10 repelling beads joined by 10 springs

Classical beads a to j move in three dimensions. Each of the springs ab, bc, bg, bj, cd, de, ef, eh, ei, fg has the energy r²/2, and each of the 45 pairs of beads adds 1/r³, r being their distance. Springs can cross. Enclose the lowest energy E₀.

Bounds are rounded outwards (lower ones down, upper ones up), the best c down, and energies in other dimensions up. Unless stated otherwise, gaps come from the printed bounds.

For any w > 0, 1/r³ ≥ m(w) − wr²/2 with m = (5/2)(w/3)^(3/5), and equality at w = 3/r⁵. Giving each pair a weight w leaves Σ m(w) plus a quadratic form in the positions, with the matrix Ω = L − L(w), where L is the springs' graph Laplacian and L(w) that of the weights. So Ω ⪰ 0 proves E₀ ≥ Σ m(w).

Equal weights. The degrees are 1, 4, 2, 2, 4, 2, 2, 1, 1, 1, and det(λ − L) = λ(λ − 1)⁴(λ − 3)(λ − 5)(λ³ − 8λ² + 15λ − 4). Its lowest nonzero root, 0.31867, must cover the eigenvalue 10w of L(w), so w = 0.03186 (rounded down) and E₀ ≥ 7.35.

Paths. There are 10, 16, 11, 4, 4 pairs at graph distances D = 1, 2, 3, 4, 5. Try w = c/D⁵. By Cauchy–Schwarz a pair's r² is at most D times the sum of r² along a shortest path, so it loads each spring there by c/D⁴, shared equally among such paths. The loads, divided by c, are
bc bg de ef: 1 + 4/16 + (7/2)/81 + 2/256 + 2/625 = 1.3042
ab bj eh ei: 1 + 3/16 + 2/81 + 1/256 + 2/625 = 1.2193
cd fg: 1 + 2/16 + (11/2)/81 + 2/256 + 2/625 = 1.2039
Loads up to 1 keep Ω ⪰ 0, so c ≈ 0.767. The unrounded c gives m ≈ 1.1027, 0.1378, 0.0408, 0.0172, 0.0088 and E₀ ≥ 13.78. Testing Ω directly allows c = 0.8336, for 14.49.

Free weights. E is convex in the Gram matrix of the beads, so its minimum in 9 dimensions is easy to find, and its unrounded distances give the best w, here rounded down.
pairs | D | r | w | m | r in 3D
ab bj eh ei | 1 | 1.330 | 0.721 | 1.062743 | 1.33
bc bg de ef | 1 | 1.368 | 0.625 | 0.975428 | 1.37
cd fg | 1 | 1.318 | 0.753 | 1.090798 | 1.32
ac ag cj dh di fh fi gj | 2 | 2.269 | 0.0498 | 0.213799 | 2.27
aj hi | 2 | 2.062 | 0.0804 | 0.284984 | 2.06
bd bf ce eg | 2 | 2.445 | 0.0343 | 0.170940 | 2.45
cg df | 2 | 2.066 | 0.0797 | 0.283493 | 2.07
ad af ch ci dj fj gh gi | 3 | 3.386 | 0.00673 | 0.064339 | 3.39
be | 3 | 3.114 | 0.0102 | 0.082571 | 3.11
cf dg | 3 | 2.451 | 0.0339 | 0.169741 | 2.45
ae bh bi ej | 4 | 4.086 | 0.00263 | 0.036613 | 4.09
ah ai hj ij | 5 | 5.010 | 0.00095 | 0.019875 | 4.80–5.22
Ω has the diagonal 0.081, 1.224, 0.361, 0.361, 1.224, 0.361, 0.361, 0.081, 0.081, 0.081, and exact elimination finds only the positive pivots 0.08, 0.263, 0.173, 0.101, 0.179, 0.03, 0.001, 0.0004, 0.0002. So E₀ ≥ 15.0281. Weights of 14 digits (<0.01 s) give 15.03370, and with the best of 150 descents in 3D,
15.03370 ≤ E₀ ≤ 15.03414.

Relative to the upper bound, the gap is 51% with equal weights, 8.3% with paths, 3.6% with the best c and 0.0029% with free weights. The relaxed optimum spans 4 dimensions (numerically), with Σx² = 29.6, 4.27, 2.13, 2.13 along its principal axes. The trial has Σx² = 29.6, 4.27, 4.25. Of the gap, from unrounded values, under 0.1% is the quadratic form Ω, and the tangents lose over 99.9%, led by the row of ah (99.8%). The best energies found in 1D (28.8666) and in 2D (15.2250) obey the same bound.